A sum of squares for eight Majorana fermions with seven couplings

The γᵢ are Hermitian, with γᵢγⱼ + γⱼγᵢ = 2δᵢⱼ, and act on 16 states, of both fermion parities. A string is a Hermitian product such as iγ₁γ₂, and squares to 1. Enclose the lowest eigenvalue E₀ of
  (a) H = 2iγ₃γ₄ + 2γ₁γ₃γ₄γ₈ − 3γ₁γ₅γ₆γ₇ − γ₂γ₃γ₄γ₇ − 4γ₂γ₃γ₆γ₈ − 3γ₃γ₄γ₅γ₈ + 2γ₄γ₅γ₆γ₇
  (b) H = −iγ₃γ₄ + γ₁γ₃γ₄γ₈ + γ₁γ₅γ₆γ₇ − γ₂γ₃γ₄γ₇ + γ₂γ₃γ₆γ₈ + γ₃γ₄γ₅γ₈ − γ₄γ₅γ₆γ₇

Bounds are rounded outwards (lower ones down, upper ones up). Unless stated otherwise, percentages come from the rounded numbers as printed.

(a) Giving each term its own lowest eigenvalue, E₀ ≥ −17. The aim is to write the energy as a constant plus squares A†A, whose means cannot be negative. Take
  A₁ = iγ₃γ₄ + 4γ₂γ₃γ₆γ₈ + iγ₂γ₇ + 2γ₁γ₂γ₄γ₆ − 3γ₂γ₄γ₅γ₆ − 2γ₁γ₂γ₃γ₅γ₇γ₈
    A₁†A₁ = 35 − 2γ₂γ₃γ₄γ₇ + 4iγ₁γ₂γ₄γ₅γ₇γ₈ + 16γ₁γ₃γ₄γ₈ − 24γ₃γ₄γ₅γ₈ − 16γ₁γ₅γ₆γ₇
  A₂ = 4 + 2iγ₃γ₄ − 4γ₂γ₃γ₆γ₈ + γ₁γ₂γ₃γ₅γ₇γ₈ − 2γ₂γ₃γ₄γ₅γ₇γ₈
    A₂†A₂ = 41 + 16iγ₃γ₄ − 32γ₂γ₃γ₆γ₈ − 4iγ₁γ₂γ₄γ₅γ₇γ₈ − 8γ₁γ₅γ₆γ₇ + 16γ₄γ₅γ₆γ₇
Let W = A₁†A₁ + A₂†A₂, and compare it with the energy term by term:
operator | coefficient in W | in 8H
iγ₃γ₄ | 16 | 16
γ₁γ₃γ₄γ₈ | 16 | 16
γ₁γ₅γ₆γ₇ | −16 − 8 = −24 | −24
γ₂γ₃γ₄γ₇ | −2 | −8
γ₂γ₃γ₆γ₈ | −32 | −32
γ₃γ₄γ₅γ₈ | −24 | −24
γ₄γ₅γ₆γ₇ | 16 | 16
iγ₁γ₂γ₄γ₅γ₇γ₈ | 4 − 4 = 0 | 0
1 | 35 + 41 = 76 | 0
So 8H = W − 76 − 6γ₂γ₃γ₄γ₇. As ⟨W⟩ ≥ 0 and no string's mean exceeds 1 in size, E₀ ≥ (−76 − 6)/8 = −41/4 = −10.25.

For an upper bound, start from the uniform mixture with γ₂γ₃γ₄γ₇ = γ₃γ₄γ₅γ₈ = γ₂γ₃γ₆γ₈ = 1. With c = cos θ and s = sin θ, U = exp(iθG/2) has U†PU = cP + i·sPG if P anticommutes with G. Apply U in turn for
  G = iγ₁γ₅, c₁ = 4/5, s₁ = 3/5
  G = iγ₁γ₂γ₃γ₅γ₇γ₈, c₂ = 24/25, s₂ = 7/25
  G = γ₂γ₄γ₆γ₈, c₃ = 12/13, s₃ = 5/13
  G = iγ₂γ₃γ₄γ₅γ₇γ₈, c₄ = 12/13, s₄ = −5/13
Only products of the fixed strings have nonzero means in the starting state, so ⟨iγ₃γ₄⟩ = −c₂s₃ = −24/65, ⟨γ₁γ₃γ₄γ₈⟩ = −s₁c₂c₄ = −864/1625, ⟨γ₁γ₅γ₆γ₇⟩ = s₂c₃ = 84/325, ⟨γ₂γ₃γ₄γ₇⟩ = c₂ = 24/25, ⟨γ₂γ₃γ₆γ₈⟩ = c₂c₃c₄ = 3456/4225, ⟨γ₃γ₄γ₅γ₈⟩ = c₁c₂ = 96/125, ⟨γ₄γ₅γ₆γ₇⟩ = c₂c₃s₄ = −288/845. This gives ⟨H⟩ = 2·(−24/65) + 2·(−864/1625) − 3·(84/325) − 24/25 − 4·(3456/4225) − 3·(96/125) + 2·(−288/845) ≤ −9.7948.

Hence −10.25 ≤ E₀ ≤ −9.7948, a gap of 4.6% of the trial energy's depth below the spectrum's mean (at 0). Numerically (uncertified) E₀ ≈ −9.9956, so the lower bound has 56% of the slack. Of the unrounded lower bound's slack in the ground state, in shares rounded to add up, the squares in turn hold 26%, 53%, and the leftover terms 21%.

(b) Term by term, E₀ ≥ −7. Take
  A₁ = 6γ₄γ₅γ₆γ₇ − 2γ₁γ₄ + 5γ₂γ₃γ₅γ₆
    A₁†A₁ = 65 + 24γ₁γ₅γ₆γ₇ − 60γ₂γ₃γ₄γ₇
  A₂ = 9γ₂γ₃γ₄γ₇ + 2γ₂γ₃γ₅γ₆ − 5γ₁γ₂γ₇γ₈ + 5γ₂γ₅γ₇γ₈ + 3γ₁γ₂γ₃γ₄γ₅γ₆
    A₂†A₂ = 144 − 36γ₄γ₅γ₆γ₇ + 90γ₁γ₃γ₄γ₈ + 90γ₃γ₄γ₅γ₈ + 54γ₁γ₅γ₆γ₇ + 20γ₃γ₆γ₇γ₈
  A₃ = 9 − 5iγ₃γ₄ + 5γ₂γ₃γ₆γ₈ − 3γ₄γ₅γ₆γ₇ − γ₃γ₆γ₇γ₈
    A₃² = 141 − 90iγ₃γ₄ + 90γ₂γ₃γ₆γ₈ − 54γ₄γ₅γ₆γ₇ − 18γ₃γ₆γ₇γ₈ − 6γ₃γ₄γ₅γ₈
Let W = 3A₁†A₁ + 2A₂†A₂ + 2A₃²:
operator | in W | in 180H
iγ₃γ₄ | 2·(−90) = −180 | −180
γ₁γ₃γ₄γ₈ | 2·90 = 180 | 180
γ₁γ₅γ₆γ₇ | 3·24 + 2·54 = 180 | 180
γ₂γ₃γ₄γ₇ | 3·(−60) = −180 | −180
γ₂γ₃γ₆γ₈ | 2·90 = 180 | 180
γ₃γ₄γ₅γ₈ | 2·90 + 2·(−6) = 168 | 180
γ₄γ₅γ₆γ₇ | 2·(−36) + 2·(−54) = −180 | −180
γ₃γ₆γ₇γ₈ | 2·20 + 2·(−18) = 4 | 0
1 | 3·65 + 2·144 + 2·141 = 765 | 0
So 180H = W − 765 + 12γ₃γ₄γ₅γ₈ − 4γ₃γ₆γ₇γ₈. Thus E₀ ≥ (−765 − 12 − 4)/180 = −781/180 ≥ −4.3389.

For an upper bound, start from the uniform mixture with γ₂γ₃γ₄γ₇ = γ₄γ₅γ₆γ₇ = 1, γ₃γ₄γ₅γ₈ = −1. Apply U in turn for
  G = γ₃γ₅γ₆γ₇, c₁ = 21/29, s₁ = 20/29
  G = iγ₂γ₃γ₄γ₅γ₇γ₈, c₂ = 21/29, s₂ = 20/29
  G = iγ₁γ₅, c₃ = 4/5, s₃ = −3/5
  G = iγ₁γ₂γ₃γ₄γ₅γ₆, c₄ = 24/25, s₄ = −7/25
Then ⟨iγ₃γ₄⟩ = s₁ = 20/29, ⟨γ₁γ₃γ₄γ₈⟩ = s₃c₄ = −72/125, ⟨γ₁γ₅γ₆γ₇⟩ = s₄ = −7/25, ⟨γ₂γ₃γ₄γ₇⟩ = c₄ = 24/25, ⟨γ₂γ₃γ₆γ₈⟩ = −c₁s₂c₄ = −2016/4205, ⟨γ₃γ₄γ₅γ₈⟩ = −c₃c₄ = −96/125, ⟨γ₄γ₅γ₆γ₇⟩ = c₁c₂c₃c₄ = 42336/105125. This gives ⟨H⟩ = −20/29 − 72/125 − 7/25 − 24/25 − 2016/4205 − 96/125 − 42336/105125 ≤ −4.1558.

Hence −4.3389 ≤ E₀ ≤ −4.1558, a gap of 4.4% of the trial energy's depth below the spectrum's mean (at 0). Numerically E₀ ≈ −4.2284, so the lower bound has 60% of the slack. The squares hold 12%, 27%, 33%, and the leftover terms 28%.